Closed-form bounds for a 16-site piece of the square lattice in the Hubbard model

The sites, with one orbital each, lie on a square grid:

 1   2   3   4   5   6
 7   8       9  10  11  12
            13  14  15  16

The 21 nearest-neighbour bonds are 1–2–3–4–5–6, 7–8, 9–10–11–12, 13–14–15–16, 1–7, 2–8, 4–9, 5–10, 6–11, 9–13, 10–14, 11–15 and 12–16. The Hamiltonian is H = −t Σ hᵢⱼ + U Σ nᵢ↑nᵢ↓, where hᵢⱼ = Σσ (c†ᵢσ cⱼσ + h.c.) hops along a bond. Here t = 1 and U = 8, so energies are in units of t.

We bracket E₀, the lowest energy of this finite lattice model with 16 electrons, from the bond graph and its spectrum. Working figures are rounded, while bounds come from interval arithmetic.

Bounds are rounded outwards (lower ones down, upper ones up), and working figures to the nearest. Gaps and percentages come from the printed bounds, and a percentage after “at least” is rounded down.

The graph is bipartite, with the eight sites 1, 3, 5, 8, 9, 11, 14 and 16 on one sublattice and eight on the other, so by Lieb's theorem the ground state has spin 0. Its adjacency matrix A has two zero eigenvalues, and the others are ±x, where y = x² solves y⁷ − 21y⁶ + 160y⁵ − 560y⁴ + 922y³ − 644y² + 139y − 6 = 0. So x = 2.96792, 2.20778, 1.91978, 1.47218, 1.06666, 0.51912 and 0.23887. Dropping the repulsion gives E₀ ≥ −2Σx ≥ −20.785.

At half filling the repulsion equals 4Σ(nᵢ − 1)². Shared equally among each site's bonds, it leaves 21 dimers, whose lowest states are singlets at w/2 − √(w²/4 + 4), with w the mean of 8/degree over the two ends.

degrees | bonds | w | energy ≥
2 and 2 | 3 | 4 | −0.8285
2 and 3 | 8 | 10/3 | −0.9368
2 and 4 | 2 | 3 | −1.0000
3 and 3 | 3 | 8/3 | −1.0704
3 and 4 | 4 | 7/3 | −1.1488
4 and 4 | 1 | 2 | −1.2361

These add up to −21.0224, worse than dropping the repulsion. Give each site all of its repulsion and half of each hop. Its d neighbours act as one orbital with hopping √d/2, so that star's lowest energy is 2 − √(4 + d). With eight of degree 2, six of degree 3 and two of degree 4, E₀ ≥ −8×0.4495 − 6×0.6458 − 2×0.8285 = −9.1278.

Langer and Mattis's bound splits H − 32 by spin, into two copies of Tσ + 2Σsᵢ(nᵢσ − ½), where Tσ is one spin's hopping and sᵢ = 2nᵢ,−σ − 1 = ±1 is conserved. With s the diagonal matrix of those signs, each is at least −½tr√(A² + 4 − 2(As + sA)). Changing sign on one sublattice reverses only the last term, so by concavity it can be dropped:
E₀ ≥ 32 − tr√(A² + 4) ≈ 32 − 2(3.5789 + 2.9790 + 2.7723 + 2.4834 + 2.2667 + 2.0663 + 2.0142) − 2×2 = −8.3216, and the certified bound is E₀ ≥ −8.322.

For upper bounds, let the two spins fill the negative levels of −A with opposite staggered potentials ±Δ. At Δ = 3.7, with ω = √(x² + Δ²), each eigenvalue ±x contributes −x²/ω to the hopping energy and Δ/ω to the total staggered moment.

x | eigenvalues | ω | x²/ω | Δ/ω
2.96792 | 2 | 4.7433 | 1.8571 | 0.7800
2.20778 | 2 | 4.3086 | 1.1313 | 0.8587
1.91978 | 2 | 4.1684 | 0.8842 | 0.8876
1.47218 | 2 | 3.9821 | 0.5443 | 0.9292
1.06666 | 2 | 3.8507 | 0.2955 | 0.9609
0.51912 | 2 | 3.7362 | 0.0721 | 0.9903
0.23887 | 2 | 3.7077 | 0.0154 | 0.9979
0.00000 | 2 | 3.7000 | 0.0000 | 1.0000

The hopping energy is −9.5998, and the moment per site is m = 0.92558. Each site's double occupancy is (1 − mᵢ²)/4, and uneven moments only lower the total, so this spin-density wave's repulsion is at most 32(1 − m²) ≈ 4.5857, and E₀ ≤ −5.014. A self-consistent unrestricted determinant reaches −5.023, with |n↑ − n↓| = 0.94 (1, 3, 6, 7, 8, 12, 13, 16), 0.92 (5, 9, 14, 15), 0.91 (2, 4) and 0.89 (10, 11) on the sites in brackets.

A product of singlets puts the two-electron ground state on 1–7, 2–8, 3–4, 5–6, 9–13, 10–14, 11–15 and 12–16 (4 − √20 = −0.47214 each). The other 13 bonds average to zero, so E₀ ≤ −3.777.

With the unrestricted determinant, −8.322 ≤ E₀ ≤ −5.023, a gap of 66% of that state's binding energy from separate sites. A matrix-product state of bond dimension 200 reaches −6.190, so at least 35% of that gap is on the upper side. Redoing the closed-form constructions at other U gives:

U | E₀ ≥ | ≤ spin-density wave | ≤ product of singlets | gap to the best of these
0.5 | −19.172 | −18.827 | −14.124 | 1.8%
1 | −17.795 | −16.917 | −12.492 | 5.2%
2 | −15.530 | −13.529 | −9.888 | 15%
4 | −12.234 | −8.960 | −6.627 | 37%
16 | −4.859 | −2.593 | −1.969 | 87%